Temple's bound with a proved gap for a 16-site piece of the square lattice in the Hubbard model

The sites, with one orbital each, lie on a square grid:

 1   2
 3   4   5
 6   7   8   9  10
    11  12      13
        14  15  16

The 20 nearest-neighbour bonds are 1–2, 3–4–5, 6–7–8–9–10, 11–12, 14–15–16, 1–3, 2–4, 3–6, 4–7, 5–8, 7–11, 8–12, 10–13, 12–14 and 13–16. The Hamiltonian is H = −t Σ hᵢⱼ + U Σ nᵢ↑nᵢ↓, where hᵢⱼ = Σσ (c†ᵢσ cⱼσ + h.c.) hops along a bond. Here t = 1 and U = 3, so energies are in units of t.

With four electrons and total spin 0, this finite lattice model has 5,440 multiplets, with energies E₀ ≤ E₁ ≤ …. We bound E₀ from both sides, using only products of the Hamiltonian with vectors.

Bounds are rounded outwards: lower ones (including Temple's ρ) down, and upper ones (the mean energies) up. Differences and percentages come from the printed numbers.

Temple's inequality says that a state with mean energy m and variance σ² gives E₀ ≥ m − σ²/(ρ − m), provided that m < ρ ≤ E₁. It follows from ⟨(H − E₀)(H − ρ)⟩ ≥ 0. A Ritz value for E₁ is an upper bound, so it can't serve as ρ. But the repulsion is positive, so no level Eⱼ falls as U grows, and at U = 0 all are known. The one-electron levels are ±2.9080, ±2.1052, ±1.6974, ±1.4849, ±1.0360, ±0.8206, ±0.5282 and 0 (twice). Listing their occupations from the lowest up, the free singlets begin:

level | occupations | energy
E₀ | 22 | −10.0264
E₁ | 211 | −9.6186
E₂ | 2101 | −9.4061
E₃ | 202 | −9.2108
E₄ | 2011 | −8.9983
E₅ | 21001 | −8.9572

The free E₁ gives ρ = −9.619, but at U = 3 the best trial state has m = −9.423132, which is above it. So start from E₃ ≥ −9.211 and raise U in steps, with the start and the steps planned from the numerical low spectrum up to the final U. Eⱼ ≥ x means that at most j levels lie below x, so finding i of them in a window under x leaves at most j − i below the window, there and at all larger U. Residuals verify each value to 10⁻⁴ (0.06 s in all, without the planning).

U | known | eigenvalues found below that | conclusion
0.6 | E₃ ≥ −9.211 | −9.2213 | E₂ ≥ −9.222
1.45 | E₂ ≥ −9.222 | −9.2325 | E₁ ≥ −9.233

So ρ = −9.233 is valid at U = 3, whereas such a chain from E₂ is estimated to end near −9.41. The trial states are Lanczos vectors grown from the free ground singlet, which has Σ⟨nᵢ↑nᵢ↓⟩ = 0.0147 + 0.0146 + 0.0452 + 0.0683 + 0.0062 + 0.0082 + 0.0416 + 0.0619 + 0.0073 + 0.0024 + 2×0.0087 + 0.0409 + 0.0016 + 0.0032 + 0.0018 = 0.3353, and so m ≈ −10.0264 + 3×0.3353. The tridiagonal matrix begins with −9.02, −1.00, −0.68, 3.62, 0.76 on its diagonal and 1.55, 3.12, 5.61, 6.23 beside it. Lehmann's bound is Temple's for the vector of the same Krylov space that makes it highest. Widths are shares of the 0.403 that m gains in all.

Lanczos steps | m ≥ E₀ | σ² | ρ − m | Temple | width | Lehmann | width
0 | −9.020 | 2.41 | −0.213 | no bound | – | no bound | –
1 | −9.310 | 0.328 | 0.077 | −13.6 | 1065% | −13.3 | 990%
2 | −9.353 | 0.178 | 0.120 | −10.84 | 369% | −10.32 | 240%
3 | −9.3731 | 0.0864 | 0.1401 | −9.99 | 153% | −9.73 | 89%
4 | −9.3879 | 0.0683 | 0.1549 | −9.83 | 110% | −9.58 | 48%
6 | −9.409 | 0.0374 | 0.176 | −9.63 | 55% | −9.478 | 17%
8 | −9.418 | 0.0132 | 0.185 | −9.490 | 18% | −9.444 | 6.5%
10 | −9.4219 | 0.00441 | 0.1889 | −9.446 | 6.0% | −9.4304 | 2.1%
12 | −9.4228 | 0.00115 | 0.1898 | −9.4289 | 1.5% | −9.4254 | 0.65%
15 | −9.423099 | 0.000103 | 0.190099 | −9.42365 | 0.14% | −9.42338 | 0.070%
20 | −9.423132 | 0.0000043 | 0.190132 | −9.423155 | 0.0057% | −9.423144 | 0.0030%

Taking E₀ ≈ −9.423132, after six steps the upper bound is off by 0.014 and Temple's by 0.21. The inequality allows the admixed states to sit at ρ, 0.190 above E₀, while their typical excitation energy σ²/(m − E₀) is 0.0374/0.014 ≈ 2.7. The numerical E₁ ≈ −8.954 in place of ρ would narrow Temple's last bracket by a factor of 2.47. Temple's last bound is −9.423155, and Lehmann's best gives −9.423144 ≤ E₀ ≤ −9.423132. This singlet is nondegenerate, with the next at least 0.190132 higher.